# Onsager's bound, improved by the squares of the random-phase approximation: two N–H σ bonds of nitrosamine with its N1–H5 bond stretched to 1.65 Å

Nitrosamine (H₂N₂O, SMILES NN=O, with its heavy atoms numbered from the left), with its N1–H5 bond stretched from 1.01 to 1.65 Å. Bond lengths in Å: N1–H4 1.02. We keep 4 electrons in 4 localized RHF/6-31G* orbitals, and freeze the other 20. Filled in the mean field: 1 = σ(N1–H4), 2 = σ(N1–H5). Empty: 3 = σ*(N1–H5), 4 = σ*(N1–H4).

H = Σ h_pq E_pq + ½ Σ (pq|rs) (E_pq E_rs − δ_qr E_ps), where E_pq = a†_p↑ a_q↑ + a†_p↓ a_q↓. It is defined by these rounded integrals, in millihartree, with h_pq = h_qp and (pq|rs) = (qp|rs) = (rs|pq). Any others are zero.
h11 = −2565, h22 = −2054, h33 = −1562, h44 = −1413, h12 = −170, h13 = −20, h14 = −254, h23 = −340, h24 = −15, h34 = −21
(11|11) = 781, (11|22) = 435, (11|33) = 392, (11|44) = 676, (22|22) = 583, (22|33) = 539, (22|44) = 397, (33|33) = 572, (33|44) = 356, (44|44) = 660
(12|12) = 27, (13|13) = 25, (14|14) = 159, (23|23) = 174, (24|24) = 23, (34|34) = 17
(11|12) = −5, (11|13) = −27, (11|14) = 78, (11|23) = 145, (11|24) = 32, (11|34) = −13, (22|12) = 43, (22|13) = 33, (22|14) = 90, (22|23) = 73, (22|24) = −23, (22|34) = −13, (33|12) = 28, (33|13) = 27, (33|14) = 84, (33|23) = −10, (33|24) = −23, (33|34) = −10, (44|12) = −13, (44|13) = −25, (44|14) = 11, (44|23) = 128, (44|24) = 32, (44|34) = −12
(12|13) = 23, (12|14) = 26, (12|23) = 20, (12|24) = 3, (12|34) = 8, (13|14) = 6, (13|23) = −1, (13|24) = 5, (13|34) = 12, (14|23) = 53, (14|24) = −23, (14|34) = −19, (23|24) = −2, (23|34) = −18, (24|34) = 16

Proved bounds are rounded outwards, the gaps between them come from the printed numbers, and a number after “at most” is rounded up. Means, estimates and other approximate numbers below are rounded one at a time, so a list of them can miss its exact total in the last digit, and one that shows as zero may just be small. The bounds and gains that are used to compare choices come from unrounded coefficients, so a proof with rounded ones can differ from them. Choices that are combined are tuned again together, so their gains do not simply add.

The aim is to bound the lowest energy E of 4 electrons from below, by writing H as nonnegative operators plus a one-electron operator. Write E12 for E_pq with p = 1 and q = 2, n1 = E11, T12 = E12 + E21 and |A|² = A†A.

## The repulsion as a sum of squares

Measure the densities from their mean-field values: δn1 = n1 − 2, δn2 = n2 − 2, δn3 = n3 and δn4 = n4. Let X_pq be δn_p for p = q and T_pq for p < q, and W = ½ Σ (pq|rs) X_pq X_rs, summed over p ≤ q and r ≤ s. Then H − W = Σ h_pq E_pq + J − S. Here J is the mean field's Hartree potential less its Hartree energy, and S = ½ Σ (pr|rq) E_pq is the self-interaction:
J = −4468 + 2432 n1 + 2036 n2 + 1862 n3 + 2146 n4 + 76 T12 + 12 T13 + 336 T14 + 436 T23 + 18 T24 − 52 T34
S = 496 n1 + 403.5 n2 + 394 n3 + 429.5 n4 + 7 T12 + 0.5 T13 + 52 T14 + 51 T23 + 8.5 T24 − 9 T34

Completing the square in each X in turn (a Cholesky factorization) writes W as a sum of squares of Hermitian operators, whose weights are all positive: δn1 391, δn2 170, δn3 37, δn4 37, T12 8.4, T13 1.8, T14 28, T23 23, T24 2.2, T34 0.27. Dropping W, as Onsager did, leaves
H ≥ −4468 − 629 n1 − 421.5 n2 − 94 n3 + 303.5 n4 − 101 T12 − 8.5 T13 + 30 T14 + 45 T23 − 5.5 T24 − 64 T34
A one-electron operator is least when the lowest eigenvectors of its matrix are filled with two electrons each. Its eigenvalues, rounded down, are −671, −387.4, −97.6 and 314.9, so E ≥ −4468 − 2·671 − 2·387.4 = −6584.8. Here and below, weights and slacks are shown rounded, but the weights' signs and the bounds on the eigenvalues were checked in exact arithmetic.

## A trial state

H is small enough to diagonalize numerically, so we use the ground state and its energy to choose a short trial state, allowing up to seven configurations and 26 determinants in all. For an upper bound, mix these configurations, where |↑↓02⟩ means a†_1↑ a†_2↓ a†_4↑ a†_4↓ acting on the vacuum, and so on:
φ1 = |2200⟩
φ2 = |2020⟩
φ3 = |0202⟩
φ4 = |↑↑↓↓⟩ − |↑↓↑↓⟩ − |↓↑↓↑⟩ + |↓↓↑↑⟩
φ5 = |↑↓02⟩ − |↓↑02⟩
φ6 = |2↑↓0⟩ − |2↓↑0⟩
φ7 = |↑↓20⟩ − |↓↑20⟩
The determinant |2200⟩ has the energy −2·2565 − 2·2054 + 781 + 583 + 4·435 − 2·27 = −6188. By the Slater–Condon rules, the lower triangle of ⟨φi|H + 6188|φj⟩ is
φ1: 0
φ2: 174, 805
φ3: 159, 0, 2039
φ4: 202, 196, 196, 6704
φ5: 46, 0, −260, 146, 3658
φ6: 0, −166, 0, −38, 38, 1076
φ7: 2, −236, 0, 94, 34, 54, 2284
Take ψ = 100 φ1 − 21 φ2 − 8 φ3 − 2 φ4 − 2 φ5 − 3 φ6 − 2 φ7. Then ⟨ψ|H + 6188|ψ⟩ = −562915 and ⟨ψ|ψ⟩ = 10555, so E ≤ −6188 − 562915/10555 ≤ −6241.3.

## Where the slack is

Dropping W treats every X as if it could stay at zero. But in |2200⟩ a transition density T_ia, from an orbital i to an emptier orbital a, has ⟨T_ia²⟩ = n_i − n_a, so the loss should be near ½ Σ (n_i − n_a)(ia|ia) = 25 + 159 + 174 + 23 = 381. The bounds are in fact about 343.5 apart, of which ⟨W⟩ in ψ is 290.5, and 52.9 is the one-electron operator's mean in ψ above its minimum. Rounding accounts for the remaining 0.1.

## Squares that nearly vanish on the ground state

The de-excitation E_ia gives zero on the mean-field state, so a square built around it wastes little. With a little T_ia added, w E_ia + c T_ia = (w + c) E_ia + c E_ai has the form of an annihilation operator of the random-phase approximation. For any C = Σ c_pq X_pq and w > 0,
|w E_ia + C|²/w = w E_ai E_ia + ½ (T_ia C + C T_ia) + C²/w + ½ [E_ai − E_ia, C].
The two middle terms come out of W. The commutator is a one-electron operator, by [E_pq, E_rs] = δ_qr E_ps − δ_ps E_rq. The first term has to be paid for by the gap between the two orbitals' levels, which are the coefficients of n_i and n_a in the bound on H above. The operator E_ai E_ia is at most 2, and vanishes if a is empty or i is full, so for any split w = u + v with u, v ≥ 0,
2u (2 − n_i) + 2v n_a − w E_ai E_ia ≥ 0.
Subtracting this from H raises level i by 2u and lowers level a by 2v. For an estimate take C = c T_ia alone. It uses up the term ½ K T_ia² of W, where K = (ia|ia), when c + c²/w = K/2, and its commutator c (n_a − n_i) then gains c for each electron that i has more than a. The levels meet when 2w + 2c reaches their gap Δ, which gives c = KΔ/(2K + 2Δ).

| excitation i → a | K | Δ | c | w | estimated gain |
| --- | --- | --- | --- | --- | --- |
| 1 → 3 | 25 | 535 | 12 | 256 | 24 |
| 1 → 4 | 159 | 932.5 | 68 | 398 | 136 |
| 2 → 3 | 174 | 327.5 | 57 | 107 | 114 |
| 2 → 4 | 23 | 725 | 11.1 | 351 | 22 |

Excitations that share an orbital have to share its distance from the Fermi level, so begin with the best set that share none, leaving out any that gains under a tenth as much as the largest. That is 1 → 4 and 2 → 3, for an estimated gain of 250. Once T_ia² is used up, W can stay positive only if its other terms with T_ia go too. So each further X_pq enters C with about (ia|pq)/(1 + 2c/w), less whatever any other squares already take of that coupling. Since all the levels have to fit around one Fermi level, we take w and its split into u and v from a numerical optimization of every coefficient, and then tune them to suit this rule for C.

For 1 → 4 take u = 10 and v = 220:
40 − 20 n1 + 440 n4 − 230 E41E14 ≥ 0
|230 E14 + C14|²/230 ≥ 0, with C14 = 61.8 T14 + 44 δn1 + 55 δn2 + 56 δn3 + δn4 + 16 T12 + 4 T13 + 24.5 T23 − 15 T24 − 12 T34
½ [E41 − E14, C14] = −61.8 n1 + 61.8 n4 + 7.5 T12 + 6 T13 + 21.5 T14 + 8 T24 + 2 T34

For 2 → 3 take u = 45 and v = 7:
180 − 90 n2 + 14 n3 − 52 E32E23 ≥ 0
|52 E23 + C23|²/52 ≥ 0, with C23 = 44.9 T23 + 50 δn1 + 22 δn2 − 8 δn3 + 47 δn4 + 6 T12 − T13 + 5.6 T14 − 6 T34
½ [E32 − E23, C23] = −44.9 n2 + 44.9 n3 + 0.5 T12 + 3 T13 + 15 T23 + 3 T24

Subtract all these nonnegative operators from H. An exact Cholesky factorization confirms that what remains of W is still a sum of squares. Its terms in the T_ia² are roughly
12 T13² + 0.49 T14² + 0.72 T23² + 11 T24²
Dropping it leaves
H ≥ −4688 − 547.2 n1 − 286.6 n2 − 152.9 n3 − 198.3 n4 − 109 T12 − 17.5 T13 + 8.5 T14 + 30 T23 − 16.5 T24 − 66 T34
Its eigenvalues, rounded down, are −586.9, −258.6, −243.8 and −95.9, so E ≥ −4688 − 2·586.9 − 2·258.6 = −6379.

The lower bound is at most 137.7 below the upper bound. Evaluating each nonnegative part in ψ shows where that slack lies.

| part | slack |
| --- | --- |
| the bound on E41E14 | 3.3 |
| the square for 1 → 4 | 14.9 |
| the bound on E32E23 | 4.5 |
| the square for 2 → 3 | 26.6 |
| what remains of W | 52.8 |
| the one-electron part | 35.7 |
| rounding of the total and of the rows above | −0.1 |

## What to add next

- A square for another excitation takes its exchange integral out of W, but competes for the same gaps.
- The bound on E_ai E_ia is loose when both electrons have moved from i to a. Squares of pair operators can put that slack to use. A plain square leaves a loss of K − 2c = K²/(K + Δ), which is roughly twice the pair's true correlation energy, so they should win back about half of that.
- Any sum q of the δn is an integer, so q(q + 1) ≥ 0 and q(q − 1) ≥ 0. Subtracting a multiple of the first spends some of W to lower those orbitals' levels, and of the second to raise them, which can leave more room for u and v.
- A leftover term in T_ia lets the one-electron part mix i and a without paying any repulsion. Centring the squares on another density adds that density's potential, which can cancel the term.

With every coefficient optimized numerically, the inequalities used so far would give about −6374.9. The table has a selection of candidates. The last column is how much each candidate would add to that, optimized in the same way (computed, not proved).

| candidate | evidence | gain |
| --- | --- | --- |
| a square for 1 → 3 | what remains of W's T13² term is 24 in ψ, and level 3 is now 394 above level 1 | 33.0 |
| a square for 2 → 4 | what remains of W's T24² term is 20 in ψ, and level 4 is now 88 above level 2 | 3.0 |
| pair squares for 1 → 4 | ½ K²/(K + Δ) ≈ 11.6 | 11.8 |
| pair squares for 2 → 3 | ½ K²/(K + Δ) ≈ 30.2 | 21.3 |
| an upward shift of levels 1 and 4 | now at −547 and −198 | 0.0 |
| a downward shift of levels 2 and 3 | now at −287 and −153 | 0.0 |
| new centres | T23 has the coefficient 30, and level 3 is now 134 above level 2 | 28.3 |

Go through the best candidates in order of gain, keeping each that still adds enough to those already kept, up to three now and two more in a second and last round. What counts as enough is set afresh in each round, from its best gain and the distance to the upper bound. Take a square for 1 → 3, new centres and pair squares for 2 → 3, for a bound of about −6315.3.

After that the others would add: a square for 2 → 4, 12.5; pair squares for 1 → 4, 12.3; an upward shift of levels 1 and 4, 0.0; a downward shift of levels 2 and 3, 0.0.

Take a square for 2 → 4 and pair squares for 1 → 4 as well, for a bound of about −6290.0.

## The improved proof

Start again from Onsager's form of H, with new weights and with operators D in place of the C. The weights are found as before, and the D follow the same rule as the C. With that rule and the rounding, the proof can fall short of the optimized bound.

With the pair operator P_p = a_p↓ a_p↑, the bound on E_ai E_ia still holds after subtracting 2u |P_i†|² + 2v |P_a|². Put in their place 2u |P_i† + t P_a†|² + 2v |P_a + t P_i|², which nearly vanish if −t is near the amplitude for moving the pair from i to a. Since 2 (P_a†P_i + P_i†P_a) = T_ia² − 2 E_ai E_ia + n_a − n_i, 2|P_i|² ≤ n_i and 2|P_a†|² ≤ 2 − n_a, that gives
2u (2 − n_i) + 2v n_a + ½ s (T_ia² + n_a − n_i) + u t² (2 − n_a) + v t² n_i − w E_ai E_ia ≥ 0,
where s = 2 (u + v) t and w = u + v + s. We round u t² and v t² up.

For 1 → 4 take u = 36, v = 137 and s = 53, so that t ≈ 0.15:
145.8 − 95.2 n1 + 299.6 n4 + 26.5 T14² − 226 E41E14 ≥ 0
|226 E14 + D14|²/226 ≥ 0, with D14 = 43.3 T14 + 49 δn1 + 59 δn2 + 61 δn3 + 17 T12 + 4 T13 + 24.1 T23 − 14.8 T24 − 12 T34
½ [E41 − E14, D14] = −43.3 n1 + 43.3 n4 + 7.4 T12 + 6 T13 + 24.5 T14 + 8.5 T24 + 2 T34

For 2 → 3 take u = 36, v = 22 and s = 37, so that t ≈ 0.32:
151.4 − 88.2 n2 + 58.8 n3 + 18.5 T23² − 95 E32E23 ≥ 0
|95 E23 + D23|²/95 ≥ 0, with D23 = 44.7 T23 + 69 δn1 + 31 δn2 − 12 δn3 + 66 δn4 + 8 T12 − 0.8 T13 + 10.1 T14 + 0.5 T24 − 8 T34
½ [E32 − E23, D23] = −44.7 n2 + 44.7 n3 + 0.4 T12 + 4 T13 + 21.5 T23 + 4 T24 + 0.25 T34

For 1 → 3 take u = 30 and v = 0:
120 − 60 n1 − 30 E31E13 ≥ 0
|30 E13 + D13|²/30 ≥ 0, with D13 = 9.3 T13 − 19 δn1 + 20 δn2 + 16 δn3 − 16 δn4 + 14 T12 + 0.5 T14 − 0.2 T23 + 1.8 T24 + 7 T34
½ [E31 − E13, D13] = −9.3 n1 + 9.3 n3 + 0.1 T12 − 17.5 T13 − 3.5 T14 + 7 T23 + 0.25 T34

For 2 → 4 take u = 0 and v = 26:
52 n4 − 26 E42E24 ≥ 0
|26 E24 + D24|²/26 ≥ 0, with D24 = 7.9 T24 + 25 δn1 − 11 δn2 − 10 δn3 + 21 δn4 + 2 T12 + 1.6 T13 − 1.7 T14 + 0.1 T23 + 8 T34
½ [E42 − E24, D24] = −7.9 n2 + 7.9 n4 + 0.85 T12 + T14 − 4 T23 − 16 T24 + 0.05 T34

To recentre, replace each X by X − x in the D and in what remains of W, and each E_ia in its square by E_ia − x_ia/2. These squares stay nonnegative, and the commutators don't change. The x are tuned numerically along with the weights, and x_ia tends to have the opposite sign to the leftover coefficient of T_ia:
−0.06 for δn1, −0.18 for δn2, 0.18 for δn3, 0.06 for δn4, 0.22 for T12, −0.04 for T13, −0.02 for T14, −0.02 for T23, −0.02 for T24, 0.2 for T34
The old squares minus the new ones is linear in the X, and joins the one-electron part. It is Σ (pq|rs) x_pq (X_rs − ½ x_rs) + ½ Σ (w − 2s) x_ia (T_ia − ½ x_ia). That comes to
56.0763 − 21.76 n1 − 7.46 n2 + 5.84 n3 − 16.02 n4 + 2.46 T12 + 4.7 T13 − 8.4 T14 − 19.83 T23 + 3.44 T24 + 5.7 T34

Subtract all these nonnegative operators from H. An exact Cholesky factorization confirms that what remains of W is still a sum of squares. Its terms in the T_ia² are roughly
0.14 T13² + 0.21 T14² + 0.20 T23² + 0.12 T24²
Dropping it leaves
H ≥ −4829.1237 − 442.96 n1 − 288.16 n2 − 200.96 n3 − 115.32 n4 − 107.29 T12 + 3.7 T13 − 0.4 T14 + 0.67 T23 + 1.44 T24 − 60.85 T34
Its eigenvalues, rounded down, are −498, −233.4, −232.5 and −83.8, so E ≥ −4829.1237 − 2·498 − 2·233.4 = −6291.9237.

The lower bound is at most 50.7 below the upper bound. Evaluating each nonnegative part in ψ shows where that slack lies.

| part | slack |
| --- | --- |
| the bound on E41E14 | 2.8 |
| the square for 1 → 4 | 6.4 |
| the bound on E32E23 | 1.7 |
| the square for 2 → 3 | 8.0 |
| the bound on E31E13 | 0.9 |
| the square for 1 → 3 | 7.6 |
| the bound on E42E24 | 0.7 |
| the square for 2 → 4 | 5.2 |
| what remains of W | 6.4 |
| the one-electron part | 11.0 |

## Result

So, rounding outwards, −6292.0 ≤ E ≤ −6241.3 is proved for this Hamiltonian. The window is 50.7 millihartree wide, against the 53.3 by which the upper bound lies below the mean-field determinant. Diagonalizing in floating point gives E ≈ −6243.2, which isn't part of the proof.

# The same method for two N–H σ bonds of nitrosamine with its N1–H5 bond stretched to 2.00 Å

Nitrosamine (H₂N₂O, SMILES NN=O, with its heavy atoms numbered from the left), with its N1–H5 bond stretched from 1.01 to 2.00 Å. Bond lengths in Å: N1–H4 1.02. We keep 4 electrons in 4 localized RHF/6-31G* orbitals, and freeze the other 20. Filled in the mean field: 1 = σ(N1–H4), 2 = σ(N1–H5). Empty: 3 = σ*(N1–H5), 4 = σ*(N1–H4). The exchange integrals (pq|pq) listed below are rounded up, to keep the repulsion positive.

H = Σ h_pq E_pq + ½ Σ (pq|rs) (E_pq E_rs − δ_qr E_ps), where E_pq = a†_p↑ a_q↑ + a†_p↓ a_q↓. It is defined by these rounded integrals, in units of 5 millihartree, with h_pq = h_qp and (pq|rs) = (qp|rs) = (rs|pq). Any others are zero.
h11 = −520, h22 = −377, h33 = −302, h44 = −277, h12 = 8, h13 = −22, h14 = −48, h23 = −70, h24 = 12, h34 = −2
(11|11) = 145, (11|22) = 95, (11|33) = 78, (11|44) = 128, (22|22) = 96, (22|33) = 92, (22|44) = 84, (33|33) = 106, (33|44) = 66, (44|44) = 132
(12|12) = 17, (13|13) = 8, (14|14) = 26, (23|23) = 33, (24|24) = 11, (34|34) = 4
(11|12) = −14, (11|13) = 6, (11|14) = 21, (11|23) = 32, (11|24) = −1, (11|34) = −3, (22|12) = 6, (22|13) = 7, (22|14) = 11, (22|23) = 14, (22|24) = −8, (22|34) = −4, (33|12) = 11, (33|13) = 4, (33|14) = 12, (33|23) = −5, (33|24) = −9, (33|34) = −2, (44|12) = −19, (44|13) = 2, (44|14) = 5, (44|23) = 27, (44|24) = 6, (44|34) = −3
(12|13) = 8, (12|14) = 3, (12|23) = −2, (12|24) = −5, (12|34) = 1, (13|14) = 4, (13|23) = 8, (13|24) = −1, (13|34) = 1, (14|23) = 9, (14|24) = −12, (14|34) = −3, (23|24) = −3, (23|34) = −5, (24|34) = 4

The aim is to bound the lowest energy E of 4 electrons from below, by writing H as nonnegative operators plus a one-electron operator.

## The repulsion as a sum of squares

Measure the densities from their mean-field values: δn1 = n1 − 2, δn2 = n2 − 2, δn3 = n3 and δn4 = n4. Then H − W = Σ h_pq E_pq + J − S.
J = −862 + 480 n1 + 382 n2 + 340 n3 + 424 n4 − 16 T12 + 26 T13 + 64 T14 + 92 T23 − 18 T24 − 14 T34
S = 98 n1 + 78.5 n2 + 75.5 n3 + 86.5 n4 − 6 T12 + 2.5 T13 + 11 T14 + 10.5 T23 − 2 T24 − 2 T34

Completing the square in each X in turn (a Cholesky factorization) writes W as a sum of squares of Hermitian operators, whose weights are all positive: δn1 73, δn2 17, δn3 7.2, δn4 9.2, T12 3.2, T13 0.39, T14 6.2, T23 3.3, T24 0.46, T34 0.36. Dropping W, as Onsager did, leaves
H ≥ −862 − 138 n1 − 73.5 n2 − 37.5 n3 + 60.5 n4 − 2 T12 + 1.5 T13 + 5 T14 + 11.5 T23 − 4 T24 − 14 T34
Its eigenvalues, rounded down, are −138.24, −76.78, −36.31 and 62.8, so E ≥ −862 − 2·138.24 − 2·76.78 = −1292.04.

## A trial state

H is small enough to diagonalize numerically, so we use the ground state and its energy to choose a short trial state, allowing up to seven configurations and 26 determinants in all. For an upper bound, mix these configurations, where |↑↓20⟩ means a†_1↑ a†_2↓ a†_3↑ a†_3↓ acting on the vacuum, and so on:
φ1 = |2200⟩
φ2 = |2020⟩
φ3 = |0202⟩
φ4 = |↑↓20⟩ − |↓↑20⟩
φ5 = |↑↓02⟩ − |↓↑02⟩
φ6 = |2↑↓0⟩ − |2↓↑0⟩
φ7 = |↑↑↓↓⟩ − |↑↓↑↓⟩ − |↓↑↓↑⟩ + |↓↓↑↑⟩
The determinant |2200⟩ has the energy −2·520 − 2·377 + 145 + 96 + 4·95 − 2·17 = −1207. By the Slater–Condon rules, the lower triangle of ⟨φi|H + 1207|φj⟩ is
φ1: 0
φ2: 33, 110
φ3: 26, 0, 441
φ4: −16, 16, 0, 446
φ5: 24, 0, −24, 8, 774
φ6: 0, −38, 0, 2, 6, 158
φ7: 38, 34, 34, 2, 46, −8, 1252
Take ψ = 100 φ1 − 29 φ2 − 6 φ3 + 4 φ4 − 3 φ5 − 6 φ6 − 2 φ7. Then ⟨ψ|H + 1207|ψ⟩ = −144600 and ⟨ψ|ψ⟩ = 11015, so E ≤ −1207 − 144600/11015 ≤ −1220.12.

## Where the slack is

Dropping W treats every X as if it could stay at zero. But in |2200⟩ a transition density T_ia, from an orbital i to an emptier orbital a, has ⟨T_ia²⟩ = n_i − n_a, so the loss should be near ½ Σ (n_i − n_a)(ia|ia) = 8 + 26 + 33 + 11 = 78. The bounds are in fact about 71.92 apart, of which ⟨W⟩ in ψ is 58.22, and 13.69 is the one-electron operator's mean in ψ above its minimum. Rounding accounts for the remaining 0.01.

## Squares that nearly vanish on the ground state

| excitation i → a | K | Δ | c | w | estimated gain |
| --- | --- | --- | --- | --- | --- |
| 1 → 3 | 8 | 100.5 | 3.71 | 46.5 | 7.4 |
| 1 → 4 | 26 | 198.5 | 11.5 | 87.8 | 23.0 |
| 2 → 3 | 33 | 36 | 8.6 | 9.4 | 17.2 |
| 2 → 4 | 11 | 134 | 5.1 | 61.9 | 10.2 |

Excitations that share an orbital have to share its distance from the Fermi level, so begin with the best set that share none, leaving out any that gains under a tenth as much as the largest. That is 1 → 4 and 2 → 3, for an estimated gain of 40.2. Once T_ia² is used up, W can stay positive only if its other terms with T_ia go too. So each further X_pq enters C with about (ia|pq)/(1 + 2c/w), less whatever any other squares already take of that coupling.

For 1 → 4 take u = 24 and v = 40:
96 − 48 n1 + 80 n4 − 64 E41E14 ≥ 0
|64 E14 + C14|²/64 ≥ 0, with C14 = 11.05 T14 + 14.6 δn1 + 7.8 δn2 + 9.1 δn3 + 2.8 δn4 + 2.3 T12 + 2.7 T13 + 5.56 T23 − 8.9 T24 − 2.1 T34
½ [E41 − E14, C14] = −11.05 n1 + 11.05 n4 + 4.45 T12 + 1.05 T13 + 5.9 T14 + 1.15 T24 + 1.35 T34

For 2 → 3 take u = 2.6 and v = 1.9:
10.4 − 5.2 n2 + 3.8 n3 − 4.5 E32E23 ≥ 0
|4.5 E23 + C23|²/4.5 ≥ 0, with C23 = 6.52 T23 + 7.5 δn1 + 3.2 δn2 − 1.7 δn3 + 6.8 δn4 − 0.6 T12 + 1.9 T13 + 0.39 T14 − 0.4 T24 − 1.2 T34
½ [E32 − E23, C23] = −6.52 n2 + 6.52 n3 − 0.95 T12 − 0.3 T13 + 2.45 T23 + 0.6 T24 − 0.2 T34

Subtract all these nonnegative operators from H. An exact Cholesky factorization confirms that what remains of W is still a sum of squares. Its terms in the T_ia² are roughly
3.1 T13² + 0.0083 T14² + 0.050 T23² + 4.2 T24²
Dropping it leaves
H ≥ −968.4 − 78.95 n1 − 61.78 n2 − 47.82 n3 − 30.55 n4 − 5.5 T12 + 0.75 T13 − 0.9 T14 + 9.05 T23 − 5.75 T24 − 15.15 T34
Its eigenvalues, rounded down, are −80.95, −64.57, −54.03 and −19.57, so E ≥ −968.4 − 2·80.95 − 2·64.57 = −1259.44.

The lower bound is at most 39.32 below the upper bound.

| part | slack |
| --- | --- |
| the bound on E41E14 | 0.79 |
| the square for 1 → 4 | 2.97 |
| the bound on E32E23 | 0.72 |
| the square for 2 → 3 | 7.30 |
| what remains of W | 16.27 |
| the one-electron part | 11.25 |
| rounding of the total and of the rows above | 0.02 |

## What to add next

With every coefficient optimized numerically, the inequalities used so far would give about −1258.80. The table has a selection of candidates. The last column is how much each candidate would add to that, optimized in the same way (computed, not proved).

| candidate | evidence | gain |
| --- | --- | --- |
| a square for 1 → 3 | what remains of W's T13² term is 5.6 in ψ, and level 3 is now 31.1 above level 1 | 10.65 |
| a square for 2 → 4 | what remains of W's T24² term is 7.7 in ψ, and level 4 is now 31.2 above level 2 | 2.24 |
| pair squares for 1 → 4 | ½ K²/(K + Δ) ≈ 1.51 | 1.35 |
| pair squares for 2 → 3 | ½ K²/(K + Δ) ≈ 7.89 | 3.75 |
| a downward shift of levels 2 and 3 | now at −61.8 and −47.8 | 0.00 |
| an upward shift of levels 2 and 3 | now at −61.8 and −47.8 | 0.00 |
| new centres | T23 has the coefficient 9.1, and level 3 is now 14.0 above level 2 | 11.15 |

Take new centres, a square for 1 → 3 and pair squares for 2 → 3, for a bound of about −1240.81.

After that the others would add: a square for 2 → 4, 5.72; pair squares for 1 → 4, 1.69; a downward shift of levels 2 and 3, 0.00; an upward shift of levels 2 and 3, 0.00.

Take a square for 2 → 4 as well, for a bound of about −1235.09.

## The improved proof

Start again from Onsager's form of H, with new weights and with operators D in place of the C.

For 1 → 4 take u = 24.6 and v = 16.8:
98.4 − 49.2 n1 + 33.6 n4 − 41.4 E41E14 ≥ 0
|41.4 E14 + D14|²/41.4 ≥ 0, with D14 = 10.11 T14 + 13 δn1 + 5.8 δn2 + 7.4 δn3 + 3 δn4 + 1.3 T12 + 1.86 T13 + 4.16 T23 − 5.96 T24 − 1.4 T34
½ [E41 − E14, D14] = −10.11 n1 + 10.11 n4 + 2.98 T12 + 0.7 T13 + 5 T14 + 0.65 T24 + 0.93 T34

For 2 → 3 take u = 2.8, v = 2.2 and s = 4.3, so that t ≈ 0.43:
12.24 − 7.34 n2 + 6.03 n3 + 2.15 T23² − 9.3 E32E23 ≥ 0
|9.3 E23 + D23|²/9.3 ≥ 0, with D23 = 7.47 T23 + 11.2 δn1 + 4.3 δn2 − 3 δn3 + 10.4 δn4 − 1.7 T12 + 1.63 T13 + 0.93 T14 − 0.36 T24 − 1.9 T34
½ [E32 − E23, D23] = −7.47 n2 + 7.47 n3 − 0.815 T12 − 0.85 T13 + 3.65 T23 + 0.95 T24 − 0.18 T34

For 1 → 3 take u = 13.3 and v = 0:
53.2 − 26.6 n1 − 13.3 E31E13 ≥ 0
|13.3 E13 + D13|²/13.3 ≥ 0, with D13 = 2.96 T13 + 0.6 δn1 + 3.4 δn2 + 3 δn3 − 1.3 δn4 + 5.8 T12 + 0.6 T14 + 2.33 T23 − 0.11 T24 + 1.3 T34
½ [E31 − E13, D13] = −2.96 n1 + 2.96 n3 − 1.165 T12 − 1.2 T13 − 0.65 T14 + 2.9 T23 + 0.3 T34

For 2 → 4 take u = 0 and v = 13.8:
27.6 n4 − 13.8 E42E24 ≥ 0
|13.8 E24 + D24|²/13.8 ≥ 0, with D24 = 3.65 T24 + 2.4 δn1 − 3.9 δn2 − 4.6 δn3 + 5 δn4 − 3 T12 − 0.12 T13 − 1.99 T14 − 0.54 T23 + 2.3 T34
½ [E42 − E24, D24] = −3.65 n2 + 3.65 n4 + 0.995 T12 − 1.5 T14 − 1.15 T23 − 4.45 T24 − 0.27 T34

To recentre, replace each X by X − x in the D and in what remains of W, and each E_ia in its square by E_ia − x_ia/2. The x are tuned numerically along with the weights, and x_ia tends to have the opposite sign to the leftover coefficient of T_ia:
−0.04 for δn1, −0.3 for δn2, 0.3 for δn3, 0.04 for δn4, 0.22 for T12, −0.16 for T13, −0.08 for T14, 0.08 for T23, 0.1 for T24, −0.02 for T34
The old squares minus the new ones is linear in the X, and joins the one-electron part. It is Σ (pq|rs) x_pq (X_rs − ½ x_rs) + ½ Σ (w − 2s) x_ia (T_ia − ½ x_ia). That comes to
20.54942 − 8.98 n1 − 1.92 n2 + 3.28 n3 − 7.32 n4 + 2.84 T12 − 1.444 T13 − 4.476 T14 − 5.872 T23 + 1.47 T24 + 0.82 T34

Subtract all these nonnegative operators from H. An exact Cholesky factorization confirms that what remains of W is still a sum of squares. Its terms in the T_ia² are roughly
0.011 T13² + 0.014 T14² + 0.033 T23² + 0.012 T24²
Dropping it leaves
H ≥ −1005.29058 − 58.11 n1 − 56.96 n2 − 50.68 n3 − 21.78 n4 − 1.155 T12 + 1.406 T13 − 2.326 T14 + 0.228 T23 + 0.32 T24 − 13.96 T34
Its eigenvalues, rounded down, are −59.05, −56.35, −56.18 and −15.97, so E ≥ −1005.29058 − 2·59.05 − 2·56.35 = −1236.09058.

The lower bound is at most 15.98 below the upper bound.

| part | slack |
| --- | --- |
| the bound on E41E14 | 0.54 |
| the square for 1 → 4 | 3.69 |
| the bound on E32E23 | 0.24 |
| the square for 2 → 3 | 2.60 |
| the bound on E31E13 | 0.28 |
| the square for 1 → 3 | 1.90 |
| the bound on E42E24 | 0.28 |
| the square for 2 → 4 | 2.07 |
| what remains of W | 2.26 |
| the one-electron part | 2.10 |
| rounding of the total and of the rows above | 0.02 |

## Result

So, rounding outwards, −1236.10 ≤ E ≤ −1220.12 is proved for this Hamiltonian. The window is 15.98 wide (about 80 millihartree), against the 13.12 by which the upper bound lies below the mean-field determinant. Diagonalizing in floating point gives E ≈ −1221.00, which isn't part of the proof.